Smearing bounds for a quantum plasma of two species

Point charges Z fill space on a rigid background of charge density −3/(4πr_s³), with Coulomb forces, in Hartree units. We bound the ground-state energy per particle, ε, at r_s = 0.1, 0.5, 5 and 15.

Species | Fixed share | Z | Mass | Statistics
A | 0.1 | 3 | 1 | Fermi, one flavour
B | 0.9 | 4 | 2 | Fermi, four flavours

Bounds are rounded outwards (lower ones down, upper ones up) unless marked ≈, and each species' trial energy is rounded up. Gaps come from the printed numbers.

Following Lieb and Narnhofer, smear each charge over a radius R, with a share Q(y) of it within yR. By Newton's theorem that lowers the repulsion, and with the self-energies Z²α/R added the electrostatic energy is positive. Here α = (1 + ∫₀¹Q²/y² dy)/2. The background costs ZβR²/(2r_s³) more, with β = ∫₀¹y² dQ. The best R = r_s∛(Zα/β) bounds the potential energy by −cZ^(5/3)/r_s, where c = (3/2)∛(α²β).

(a) The density ∝ y²(1 + 5y³)(1 − y³) has Q = (22/27)y⁵ + (55/27)y⁸ − (50/27)y¹¹, so Q²/y² = (484/729)y⁸ + (2420/729)y¹¹ + (275/243)y¹⁴ − (5500/729)y¹⁷ + (2500/729)y²⁰. Then 2α = 1 + 484/6561 + 605/2187 + 55/729 − 2750/6561 + 2500/15309 = 53735/45927, and β = 110/189 + 44/27 − 550/351 = 176/273. So ∛(α/β) = 0.9681 and c ≤ 0.9064.

(b) The density ∝ (1 + 3y)(1 − y)²/y² has Q = (12/7)y + (6/7)y² − (20/7)y³ + (9/7)y⁴, so Q²/y² = 144/49 + (144/49)y − (444/49)y² − (24/49)y³ + (508/49)y⁴ − (360/49)y⁵ + (81/49)y⁶. Then 2α = 1 + 144/49 + 72/49 − 148/49 − 6/49 + 508/245 − 60/49 + 81/343 = 5746/1715, and β = 4/7 + 3/7 − 12/7 + 6/7 = 1/7. So ∛(α/β) = 2.272 and c ≤ 1.1061.

(c) The density ∝ y(1 + 2y³)(1 − y⁴) has Q = (154/141)y⁴ + (176/141)y⁷ − (77/141)y⁸ − (112/141)y¹¹, so Q²/y² = (23716/19881)y⁶ + (54208/19881)y⁹ − (23716/19881)y¹⁰ + (30976/19881)y¹² − (61600/19881)y¹³ + (5929/19881)y¹⁴ − (39424/19881)y¹⁶ + (17248/19881)y¹⁷ + (12544/19881)y²⁰. Then 2α = 1 + 3388/19881 + 27104/99405 − 2156/19881 + 30976/258453 − 4400/19881 + 5929/298215 − 39424/337977 + 8624/178929 + 1792/59643 = 240155168/197716545, and β = 308/423 + 1232/1269 − 308/705 − 1232/1833 = 48664/82485. So ∛(α/β) = 1.010 and c ≤ 0.9023.

The uniform ball has α = β = 3/5 and c = 9/10, the best of these. Here ⟨Z^(5/3)⟩ = 0.1 × 6.2403 + 0.9 × 10.079 = 9.6951, which one radius for all would raise to ∛(⟨Z²⟩²⟨Z⟩) = ∛(15.3² × 3.9) = 9.7010. Ideal Fermi seas bound the kinetic energy by (0.1 × 0.15252 + 0.9 × 0.13094)/r_s² ≈ 0.13310/r_s². From above, fermions take the best of a Fermi sea, a polarized one and a polarized determinant of Gaussians on a bcc lattice. The species are either mixed but independent, or apart in neutral domains, and the table has each one's energy per particle.

r_s | 0.1 | 0.5 | 5 | 15
ε ≥, uniform balls of one radius | −74.00 | −16.93 | −1.741 | −0.5815
ε ≥, (a) | −74.57 | −17.05 | −1.753 | −0.5853
ε ≥, (b) | −93.93 | −20.92 | −2.140 | −0.7144
ε ≥, (c) | −74.17 | −16.97 | −1.745 | −0.5827
ε ≥, uniform balls with R ∝ ∛Z | −73.95 | −16.92 | −1.740 | −0.5812
A mixed | −0.06 (sea) | −2.72 (crystal) | −0.410 (crystal) | −0.1460 (crystal)
B mixed | −23.65 (polarized) | −11.81 (crystal) | −1.576 (crystal) | −0.5510 (crystal)
ε ≤, mixed | −21.29 | −10.90 | −1.459 | −0.5105
A apart | 48.31 (sea) | −3.83 (sea) | −0.885 (crystal) | −0.3279 (crystal)
B apart | −23.37 (polarized) | −12.06 (crystal) | −1.616 (crystal) | −0.5655 (crystal)
ε ≤, apart | −16.20 | −11.23 | −1.542 | −0.5417
best gap/(0.9⟨Z^(5/3)⟩/r_s) | 60% | 33% | 11% | 6.8%